The saturation field of the Hubbard model on a chain with triangles, pentagons and four sites per cell

Spin-½ electrons move on an infinite one-dimensional lattice with sites A, B, C and D in each cell. Each cell's bonds, with the far end's cell offset in brackets, are of five types:
  α: A–D
  β: B–D, B–D(1)
  γ: C–D
  δ: A–A(1)
  ζ: B–B(1)
Coordination numbers are 3 for A, 4 for B and D, and 1 for C.

  H = −Σ_bonds t T_ij + Σ_sites U d_i,

with T_ij = Σ_σ (c†_iσ c_jσ + h.c.), n_i = n_i↑ + n_i↓ and d_i = n_i↑ n_i↓. Here t = 1 and U = 3. There is n = 1 electron per site. A field adds −ω times the total Sᶻ. What is the least ω = ω_c at which the state with all spins up is a ground state?

Bounds are rounded outwards (lower ones down, upper ones up), and Lanczos's values of Δ up. Percentages come from the printed bounds.

A lower bound on ω_c. The polarized state cannot hop, and is an eigenstate of H with energy 0 per site. If one flipped spin changes H by Δ, a dilute gas of them wins for ω < −Δ. Apply S⁻_A − S⁻_D, summed over the cells R with phase exp(ikR) at k = π. Lanczos's recursion from this state has the diagonal elements 0, 3, 273/94, ≈3.1007, ≈3.0493 and squared couplings 11, 94/11, ≈11.148, ≈10.583. Numbers marked ≈ are rounded from exact fractions, which the later steps use. Two vectors give Δ = 1.5 − √(2.25 + 11) ≤ −2.1400, and further ones −2.6639, −2.9193 and −3.0640.
A larger basis has every configuration, up to translation, that H reaches in a few steps from a flip within one site. With 134 of them, the lowest Δ is about −2.893 at k = 0, −2.907 at π/6, −2.954 at π/3, −3.039 at π/2, −3.144 at 2π/3, −3.208 at 5π/6 and −3.178 at π. At k = 5π/6 the proved bounds are:
steps | configurations | ω_c is at least
1 | 16 | 2.4267
2 | 40 | 2.9419
3 | 70 | 3.1214
4 | 102 | 3.1849
6 | 166 | 3.2168
9 | 262 | 3.2221
12 | 358 | 3.2225
The flip can also fall apart. A hole at k = π changes H by at most −2.4811, and a distant down electron at k = 0 by at most −0.5366, so ω_c ≥ 3.0177, which is no better.

An upper bound. Spread the terms of one cell of H − ωSᶻ − μ Σ n_i over equivalent places in a cluster operator h, or in several (I, II, …). The whole is then a positive sum of symmetric copies of these, so if all spins up is lowest in each, it is an exact ground state. The table has the least ω for which this was proved, with each type of term's total shared equally and with the shares optimized. In equal sharing, each of several clusters counts once for every symmetric copy that it has per cell. Sites are named by position, so B1 is site B of cell 1.
row | sites | bonds | equal weights | optimized | excess over 3.2225 | seconds
(a) | B0 B1 D1; A0 C0 D0; A0 D0 A1 | 2β 1ζ; 1α 1γ; 1α 1δ | 6.537 | 4.148 | 29% | 0.2
(b) | A0 C0 D0; B0 B1 D1; A0 A1 A2 | 1α 1γ; 2β 1ζ; 2δ | 4.825 | 4.207 | 31% | 0.2
(c) | B0 A1 B1 D1; A0 C0 D0 A1 | 1α 2β 1ζ; 1α 1γ 1δ | 5.850 | 4.017 | 25% | 0.3
(d) | B0 B1 C1 D1; A0 A1 D1 A2 | 2β 1γ 1ζ; 1α 2δ | 4.851 | 4.035 | 25% | 0.3
(e) | B0 A1 B1 C1 D1; A0 B0 D0 A1 D1 | 1α 2β 1γ 1ζ; 2α 2β 1δ | 5.602 | 3.913 | 21% | 0.6
(f) | B0 A1 B1 C1 D1; A0 A1 C1 D1 A2 | 1α 2β 1γ 1ζ; 1α 1γ 2δ | 5.046 | 3.923 | 22% | 0.6
(g) | A0 B0 A1 B1 C1 D1 | 1α 2β 1γ 1δ 1ζ | 4.089 | 3.918 | 22% | 0.5
(h) | A0 B0 D0 A1 B1 C1 D1 | 2α 3β 1γ 1δ 1ζ | 4.200 | 3.806 | 18% | 3
(i) | A0 B0 A1 B1 C1 D1 A2 | 1α 2β 1γ 2δ 1ζ | 4.569 | 3.823 | 19% | 2

Row (b), with sites numbered from 1 as listed, has bonds α 13, γ 23 in I, β 13 23, ζ 12 in II and δ 12 23 in III. At ω = 4.21 and μ = 1.2, take
  h on I = −T_13 − T_23 + 0.327 d_1 + 3 d_2 + 1.072 d_3 − 0.004 n_1 − 1.2 n_2 − 0.374 n_3 − 1.695 Sᶻ_1 − 4.21 Sᶻ_2 − 2.209 Sᶻ_3.
  h on II = −2(T_13 + T_23)/2 − T_12 + 3(d_1 + d_2)/2 + 1.928 d_3 − 1.2(n_1 + n_2)/2 − 0.826 n_3 − 4.21(Sᶻ_1 + Sᶻ_2)/2 − 2.001 Sᶻ_3.
  h on III = −(T_12 + T_23)/2 + 0.744(d_1 + d_3)/2 + 1.929 d_2 − 0.278(n_1 + n_3)/2 − 0.918 n_2 − 1.258(Sᶻ_1 + Sᶻ_3)/2 − 1.257 Sᶻ_2.
All spins up has −5.635, −5.1315 and −2.4535. With Sᶻ lower by ½, 1, 3/2, … the lowest levels exceed that by about 0.0006, 0.001, 1.54, 3.08, 5.90, 8.11 on I; 0.0009, 0.001, 0.24, 2.02, 4.14, 6.21 on II; 0.11, 0.001, 0.35, 0.58, 1.83, 2.52 on III. So ω_c ≤ 4.21. The table's 4.207 has a separate certificate, not shown, with less rounded coefficients.

Row (d) has bonds β 14 24, γ 34, ζ 12 in I and α 23, δ 12 24 in II. At ω = 4.04 and μ = 1.038, take
  h on I = −2(T_14 + T_24)/2 − T_34 − T_12 + 3(d_1 + d_2)/2 + 3 d_3 + 2.129 d_4 − 1.038(n_1 + n_2)/2 − 1.038 n_3 − 0.615 n_4 − 4.04(Sᶻ_1 + Sᶻ_2)/2 − 4.04 Sᶻ_3 − 2.637 Sᶻ_4.
  h on II = −T_23 − (T_12 + T_24)/2 + 0.514(d_1 + d_4)/2 + 2.486 d_2 + 0.871 d_3 − 0.016(n_1 + n_4)/2 − 1.022 n_2 − 0.423 n_3 − 1.308(Sᶻ_1 + Sᶻ_4)/2 − 2.732 Sᶻ_2 − 1.403 Sᶻ_3.
All spins up has −8.0495 and −4.1825. The levels exceed that by about 0.16, 0.003, 0.07, 1.92, 3.73, 5.50, 8.48, 10.72 on I; 0.001, 0.002, 0.27, 0.64, 1.14, 1.52, 3.90, 5.44 on II. So ω_c ≤ 4.04. The table's 4.035 has a separate certificate.

Row (g) has bonds α 36, β 26 46, γ 56, δ 13, ζ 24. At ω = 3.92 and μ = 1.375, take
  h = −T_36 − 2(T_26 + T_46)/2 − T_56 − T_13 − T_24 + 0.598 d_1 + 2.402 d_3 + 3(d_2 + d_4)/2 + 3 d_5 + 3 d_6 − 0.361 n_1 − 1.014 n_3 − 1.375(n_2 + n_4)/2 − 1.375 n_5 − 1.375 n_6 − 1.435 Sᶻ_1 − 2.485 Sᶻ_3 − 3.92(Sᶻ_2 + Sᶻ_4)/2 − 3.92 Sᶻ_5 − 3.92 Sᶻ_6.
All spins up has −13.34. The levels exceed that by about 0.03, 0.002, 0.22, 0.23, 1.01, 2.55, 4.29, 5.86, 8.01, 9.49, 13.07, 15.68. So ω_c ≤ 3.92. The table's 3.918 has a separate certificate.

Row (h) is best, and equal weights reach only 4.089. Result: 3.2225 ≤ ω_c ≤ 3.806. So no larger complex can lie more than 0.5835 per flip below the best of the trial states. The upper bound comes from row (h), by a separate certificate that is not shown.